Cutting a wheel with 8 spokes into fragments: lower bounds in the Hubbard model

The nine sites have one orbital each, and the 16 bonds are 1–2–…–9, 1–8, 1–9, 2–9, 3–9, 4–9, 5–9, 6–9 and 7–9. The Hamiltonian is H = −t Σ hᵢⱼ + Σ εᵢnᵢ + U Σ nᵢ↑nᵢ↓, where hᵢⱼ = Σσ (c†ᵢσ cⱼσ + h.c.) hops along a bond. Here t = 1 and U = 8, so energies are in units of t. The site energy εᵢ is −3 on site 9, and 0 elsewhere.

We bound E₀, the lowest energy of this finite lattice model with seven electrons, using interacting pieces of at most four sites.

Bounds are rounded outwards (lower ones down, upper ones up, after a tiny safety margin that can shift even round values), unless marked “about”. Gaps and percentages come from the printed numbers.

From above, the best determinant found, with Sᶻ = 3/2, gives −8.769 and a Lanczos vector of spin 1/2 over 10,584 determinants gives E₀ ≤ −10.583, with a hopping energy of −10.4. For a lower bound, put xᵢ = nᵢ − 1 and qᵢ = xᵢ²/2. Since Σxᵢ = −2, the on-site terms equal 8Σqᵢ − 3x₉ − 11, and any multiple μ(Σxᵢ + 2) can be subtracted. If H is cut into pieces, E₀ is at least the sum of their lowest eigenvalues, each taken over all electron numbers N and spins S (Anderson's bound).

Start with the bonds. Each term is shared equally among those of the 16 pieces that contain it. Here μ = −4.2, which leaves a constant of −2.6. Like pieces share a row.

piece | how many | N, S | energy ≥
−h₁₂ + (8/3)(q₁ + q₂) + 1.4(x₁ + x₂) | 8 | 2, 0 | −1.071
−h₁₉ + (8/3)q₁ + q₉ + 1.4x₁ + 0.15x₉ | 8 | 2, 0 | −1.435

So E₀ ≥ −2.6 − 8×1.071 − 8×1.435 = −22.648. The pieces' ground states disagree: ⟨q₁⟩ is 0.111 in {1, 2} but 0.185 in {1, 9} (the symmetry-averaged trial state has 0.146). Moving a little of a term to the piece where it contributes the higher energy raises the sum.

The next table tunes the shares, then adds a free-electron piece that spans the whole graph (its minimum is −Σ|one-electron levels|), and then lets overlapping pieces trade terms Sᵢ·Sⱼ, xᵢxⱼ and longer hops that cancel in the sum. Each entry has its own tuned μ.

pieces | how many | sites in each | equal | tuned | free piece | trades | gap/hopping energy | seconds
bonds | 16 | 2 | −22.62 | −22.59 | −15.27 | −15.27 | 45% | 0.2
connected triples | 36 | 3 | −18.71 | −15.89 | −14.54 | −13.78 | 31% | 1.1
triangles | 8 | 3 | −16.30 | −16.30 | −14.74 | −14.74 | 40% | 0.1
connected sets of four | 64 | 4 | −16.28 | −12.66 | −12.48 | −12.35 | 17% | 2.9
fused triangles (joined in pairs where they share a bond) | 8 | 4 | −13.27 | −12.66 | −12.48 | −12.38 | 17% | 0.3

For the connected sets of four, the three steps remove 64%, 3% and 2% of the equal shares' gap. Without the free piece, the tuned bonds do worse than simply dropping U, which gives about −16.40.

Here is a whole certificate on the fused triangles, with the shares from the column “trades” rounded. Here μ = −2.7, which leaves a constant of −5.6. Copies are images under the symmetries of H. A piece's slack is its mean in the symmetry-averaged trial state less its bound.

piece | copies | N, S | energy ≥ | slack
−0.5(h₁₂ + h₂₃) − 0.3(h₁₉ + h₃₉) − 0.1h₂₉ + 2.05(q₁ + q₃) + 3.9q₂ + q₉ + 0.7(x₁ + x₃) + 1.3x₂ − 0.05x₉ − 0.3(x₁x₉ + x₃x₉) + 0.6x₂x₉ − 0.05(S₁·S₉ + S₃·S₉) + 0.1S₂·S₉ | 8 | 4, 1 | −0.647 | 0.204
−0.3(h₁₉ + h₂₉ + h₃₉ + h₄₉ + h₅₉ + h₆₉ + h₇₉ + h₈₉) + 0.1x₉ | 1 | free | −1.701 | 0.265

So E₀ ≥ −5.6 − 8×0.647 − 1.701 = −12.477. The slacks of all copies add up to 1.897, which is this certificate's gap up to rounding, and 86% of that lies in the piece on {1, 2, 3, 9} and its images. The best entry in the table of all the cuts gives −12.35 ≤ E₀ ≤ −10.583.